Completing the square for a linear-plus-quadratic potential on the line

(a) A particle on the line has H = −d²/dx² + V with V = 4x² − 9|x| (ħ²/2m = 1). E₀ is its lowest energy among odd states. Bound E₀ from below by factorizing H, and from above by a trial state.
(b) As in (a), with V = 9x² − 9|x|.

Bounds are rounded outwards (lower ones down, upper ones up). Gaps, and the percentages by which bounds miss, come from the rounded numbers as printed.

(a) Writing ψ = xf(|x|) makes f a radial function in 3 dimensions, with ∇²f = f″ + 2f′/x and weight x². Below, x stands for |x|.

For real W(x), integrating ‖f′ + Wf‖² by parts gives H = A†A + U, with A = d/dx + W and U = V + div W − W², where div W = W′ + 2W/x (it is enough to treat f that vanish near x = 0). As A†A ≥ 0, E₀ ≥ inf U, and a number lies under U if the difference can be written with no negative term.

With W = ax, U = (4 − a²)x² − 9x + 3a, and inf U is largest near a = 0.821. For W = 2x/3,
  div W = 2 and W² = 4x²/9
  U = 32x²/9 − 9x + 2
  U + 15/4 = 32x²/9 − 9x + 23/4 = (32/9)(x − 81/64)² + 7/128 ≥ 0
so E₀ ≥ −15/4 = −3.75.

With W = kx + b + a/x, U = (4 − k²)x² − (2bk + 9)x − 2ak − b² + 3k + (2b − 2ab)/x + (a − a²)/x², and inf U is largest near a = 0.531, b = −1.72 and k = 1.80. For W = 7x/4 − 33/20 + 1/(2x),
  div W = 21/4 − 33/(10x) + 1/(2x²) and W² = 49x²/16 − 231x/40 + 1789/400 − 33/(20x) + 1/(4x²)
  U = 15x²/16 − 129x/40 + 311/400 − 33/(20x) + 1/(4x²)
  x²(U + 74/25) = 15x⁴/16 − 129x³/40 + 299x²/80 − 33x/20 + 1/4 = (15/16)(x² − 43x/25 + 1/2)² + (9/400)(x − 5/6)² + x²/250 ≥ 0
so E₀ ≥ −74/25 = −2.96.

Upper bound. The mean energy of any trial state is at least E₀. The state f = e^(−a²x²/2) has ⟨xⁿ⁺²⟩/⟨xⁿ⟩ = (n + 3)/(2a²) and ⟨x⟩ = 2/(√π·a), and kinetic energy 3a²/2. So ⟨H⟩ = 3a²/2 + 6/a² − 18/(√π·a), which has a minimum near a = 0.946, and a = 1 gives E₀ ≤ 3/2 + 6 − 18/√π = 15/2 − 18/√π < −2.65.

So −2.96 ≤ E₀ ≤ −2.65, a gap of 14% of the height above the bottom of the well (2.25). Numerically (uncertified) E₀ ≈ −2.814. On the same scale the lower bounds −3.75 and −2.96 miss it by 42% and 6.5%, and the upper by 7.3%. In the numerical state, and for the last W, ⟨A†A⟩ makes up 28% of E₀ + 74/25 and ⟨U + 74/25⟩ the other 72%.

(b) With W = ax, U = (9 − a²)x² − 9x + 3a, and inf U is largest near a = 1.96. For W = 2x,
  div W = 6 and W² = 4x²
  U = 5x² − 9x + 6
  U − 39/20 = 5x² − 9x + 81/20 = 5(x − 9/10)² ≥ 0
so E₀ ≥ 39/20 = 1.95.

With W = kx + b + a/x, U = (9 − k²)x² − (2bk + 9)x − 2ak − b² + 3k + (2b − 2ab)/x + (a − a²)/x², and inf U is largest near a = 0.151, b = −0.743 and k = 2.63. For W = 21x/8 − 3/4 + 5/(32x),
  div W = 63/8 − 3/(2x) + 5/(32x²) and W² = 441x²/64 − 63x/16 + 177/128 − 15/(64x) + 25/(1024x²)
  U = 135x²/64 − 81x/16 + 831/128 − 81/(64x) + 135/(1024x²)
  x²(U − 12/5) = 135x⁴/64 − 81x³/16 + 2619x²/640 − 81x/64 + 135/1024 = (135/64)(x² − 6x/5 + 1/4)² ≥ 0
so E₀ ≥ 12/5 = 2.4.

Upper bound. The state f = e^(−a²x²/2) has ⟨xⁿ⁺²⟩/⟨xⁿ⟩ = (n + 3)/(2a²) and ⟨x⟩ = 2/(√π·a), and kinetic energy 3a²/2. So ⟨H⟩ = 3a²/2 + 27/(2a²) − 18/(√π·a), which has a minimum near a = 1.43, and a = 7/5 gives E₀ ≤ 147/50 + 675/98 − 90/(7√π) < 2.574.

So 2.400 ≤ E₀ ≤ 2.574, a gap of 3.6% of the height above the bottom of the well (4.79). Numerically (uncertified) E₀ ≈ 2.5391. On the same scale the lower bounds 1.950 and 2.400 miss it by 12% and 2.9%, and the upper by 0.73%. In the numerical state, and for the last W, ⟨A†A⟩ makes up 11% of E₀ − 12/5 and ⟨U − 12/5⟩ the other 89%.